Weighted clusters for the spin-1/2 ring-exchange model on the triangle-decorated tungsten carbide net, J = (1, 1), K = 0.5

Spins 1/2 sit on the infinite tungsten carbide net with an extra site joined to both ends of every bond. Its 3D cell has eight sites (A1, A2, B1 to B6), and A2(−1,0,0) is A2 shifted by (−1,0,0) cells. Each cell's 18 bonds form two symmetry classes:
class 1, J₁ = 1: A1–A2, A1–A2(−1,0,0), A1–A2(0,1,0), A1–A2(0,0,1), A1–A2(−1,0,1), A1–A2(0,1,1) (original bonds, making a connected net)
class 2, J₂ = 1: A1–B1, A1–B2, A1–B3, A1–B4, A1–B5(0,1,1), A1–B6(−1,0,0), A2–B1, A2–B2(0,0,−1), A2–B3(1,0,−1), A2–B4(0,−1,0), A2–B5, A2–B6 (making a connected net)
H = Σ J Sᵢ·Sⱼ + K Σ R counts each bond once, with K = 0.5 and ħ = 1. Each cell has a term R on the rings A1–A2(−1,0,1)–A1(0,0,1)–A2(0,0,1), A1–A2(−1,0,1)–A1(0,0,1)–A2(0,1,1), A1–A2–A1(1,0,0)–A2(0,0,1), A1–A2(0,0,1)–A1(0,0,1)–A2(0,1,1), A1–A2(0,1,0)–A1(0,1,0)–A2(0,1,1) and A1–A2(0,1,0)–A1(1,1,0)–A2(0,1,1). It is the cyclic permutation of the four spins plus its inverse. Bound the ground-state energy per site, e.

Bounds are rounded outwards (lower ones down, upper ones up). Gaps and percentages come from the printed numbers.

Let c₁, c₂ be the means of ⟨S·S⟩ over each class and r that of ⟨R⟩ over the rings. Then e = 0.75 c₁ + 1.5 c₂ + 0.375 r. One bond has S·S = −3/4, 1/4 at total spin 0, 1, with levels −0.75, 0.25. R lies between −2 and 2. Term by term, e ≥ −(9/4) × 0.75 − (3/4) × 1 = −2.4375.

Any state bounds e from above. These repeat a unit along the given cell vectors, perhaps with commuting or disjoint gates on top, so that interval arithmetic can evaluate them on the infinite lattice.
optimized unit | repeated by | e ≤
16 unentangled spins | (1,1,−1) (1,0,0) (0,1,1) | −0.3276
one 16-site cluster | (1,1,−1) (1,0,0) (0,1,1) | −0.3980
one 16-site cluster joined by two 4-site gates | (1,1,−1) (1,0,0) (0,1,1) | −0.4205

For Anderson's cluster bound, spread one cell's total couplings, 6 for c₁, 12 for c₂ and 3 for r, over the matching terms in a cluster, to make an operator W. Averaged over its symmetry copies, ⟨W⟩ = 8e in the ground state, so e ≥ λ/8 for its lowest eigenvalue λ. The weights can be tuned, and other terms added with weights that cancel over equivalent places, since neither changes that average. These are six of 45 clusters tried with tuned weights, each the best trade-off of bound and simplicity in its size range, except IV, picked as a weaker contrast:
I, a class-1 square with three of its 35 neighbours: A1, A2, A1(1,0,0), A2(0,0,1), A1(0,−1,0), B1, B6
II, a class-2 bond with six of its eleven neighbours and one further site: A1, B1, A2, B2, B4, B6(−1,0,0), A2(−1,0,0), A2(0,1,0), A1(0,0,−1)
III, B1 with its two neighbours and eight further sites: B1, A1, A2, B2, B2(0,0,−1), A1(0,0,−1), A2(0,0,1), A1(1,0,0), A1(0,−1,0), A2(−1,0,0), A2(0,1,0)
IV, a class-1 square with seven of its 35 neighbours: A1, A2, A1(1,0,0), A2(0,0,1), A1(0,−1,0), B4(0,−1,0), B5(0,0,1), B1, B2, B6, B3(1,0,0)
V, a class-2 bond with nine of its eleven neighbours and two further sites: A1, B1, A2, B2, A2(0,0,1), A2(−1,0,0), A2(0,1,0), A1(0,0,−1), B4, B6(−1,0,0), A2(−1,0,1), A2(0,1,1), A1(0,0,1)
VI, A1 with its twelve neighbours and two further sites: A1, A2, A2(−1,0,0), A2(0,1,0), A2(0,0,1), A2(−1,0,1), A2(0,1,1), A1(0,0,1), A1(0,0,−1), B1, B2, B3, B4, B6(−1,0,0), B5(0,1,1)

The table has certified lower bounds on e, with the number of free weights in brackets. The gap is from a row's best bound to the best trial state's energy, relative to 0.5143, that state's depth below the infinite-temperature energy 0.09375.
cluster | sites | bonds by class | equal weights | tuned weights | added pair terms | added four-site terms | gap | seconds
I | 7 | 6+4 | −1.1349 | −0.9572 (5) | −0.9532 (7) | −0.9520 (25) | 103% | 0.2
II | 9 | 6+7 | −1.0701 | −0.8899 (8) | −0.8862 (14) | −0.8860 (85) | 91% | 1
III | 11 | 11+6 | −0.9640 | −0.8185 (6) | −0.8089 (9) | −0.7846 (40) | 71% | 1
IV | 11 | 6+12 | −0.9367 | −0.8809 (1) | none free | none free | 90% | 0.2
V | 13 | 12+8 | −1.0639 | −0.7200 (15) | −0.7121 (40) | not run | 57% | 11
VI | 15 | 12+12 | −1.0154 | −0.6991 (2) | −0.6943 (4) | not run | 53% | 13
On VI, tuned weights close 53% of the gap from −1.0154 and added pair terms 0.81%.

Number the sites of VI from 1 to 15. Each row's terms share its weight evenly.
for | terms | equal weight | mean in a ground state of that W | tuned weight
c₁ | 1–2, 1–3, 1–4, 1–5, 1–6, 1–7 | 3 | 0.090 | 7.94
c₁ | 2–9, 3–9, 4–9, 5–8, 6–8, 7–8 | 3 | −0.358 | −1.94
c₂ | 1–10, 1–11, 1–12, 1–13, 1–14, 1–15 | 6 | −0.259 | 9.29
c₂ | 2–10, 3–14, 4–13, 5–11, 6–12, 7–15 | 6 | −0.487 | 2.71
r | 1–5–8–7, 1–6–8–5, 1–6–8–7, 9–2–1–4, 9–3–1–2, 9–3–1–4 | 3 | −0.948 | 3
Equal weights let c₂ be −0.487 on 2–10 but −0.259 on the equivalent 1–10. Tuning gives these two terms the weights 0.45 and 1.5, and both means become −0.200 in a mixture of the tuned W's lowest states. For total Sᶻ = 1/2, 3/2, 5/2, 7/2, 9/2, W's lowest levels are −5.5935, −5.5904, −5.5904, −5.5904, −5.5904, and no other sector goes below the least of them. With these rounded weights, interval Cholesky factorization proves W ≥ −5.5936, so e ≥ −0.6992. The table's −0.6991 comes from a separate certificate, with the weights tuned to seven decimals.

That optimum still tells apart operators that the lattice makes equivalent. Added terms equalize the set below, the best of up to four tried, using one of the two further free weights.
added terms | mean beforehand | weight
S·S on 2–11, 3–12, 4–15, 5–10, 6–14, 7–13 | 0.002 | −0.82
S·S on 8–11, 8–12, 8–15, 9–10, 9–13, 9–14 | 0.077 | 0.82
The five earlier weights are now 7.54, −1.54, 9.67, 2.33, 3. With this rounding, W ≥ −5.5555, so e ≥ −0.6945, a gain of 0.0047. The table's −0.6943 comes from a separate certificate, with all four free weights tuned to seven decimals.

The best lower bound is the table's entry for VI with added pair terms, whose certificate isn't printed. So −0.6943 ≤ e ≤ −0.4205, which is 0.0929 to 0.3667 below the unentangled state's −0.3276.
uncertified mean | optimum of cluster VI | best trial state | difference × coefficient in e
c₁ | −0.1243 | −0.0274 | 0.0727
c₂ | −0.1998 | −0.2067 | −0.0104
r | −0.8033 | −0.2399 | 0.2113
The last column adds up to 0.2736, which differs from cluster VI's gap of 0.2738 owing to rounding.

Retuning cluster V, without added terms, at other values of K gives these bounds, beside its uncertified means:
K | e ≥ | c₁ | c₂ | r
−0.1 | −0.5534 | 0.08 | −0.35 | 1.28
0.1 | −0.5003 | −0.08 | −0.27 | −0.54
0.3 | −0.6026 | −0.12 | −0.23 | −0.75
0.7 | −0.8434 | −0.13 | −0.21 | −0.84
0.9 | −0.9701 | −0.13 | −0.20 | −0.85
1.3 | −1.2296 | −0.13 | −0.18 | −0.88
Used as a trial state at another K, the original ground state has energy e + (0.75 r)(K − 0.5), which can't be below that row's bound. Since e ≤ −0.4205, K = 1.3 gives r ≥ (−1.2296 + 0.4205)/0.6 ≥ −1.349 and K = 0.1 gives r ≤ (−0.5003 + 0.4205)/(−0.3) ≤ 0.266.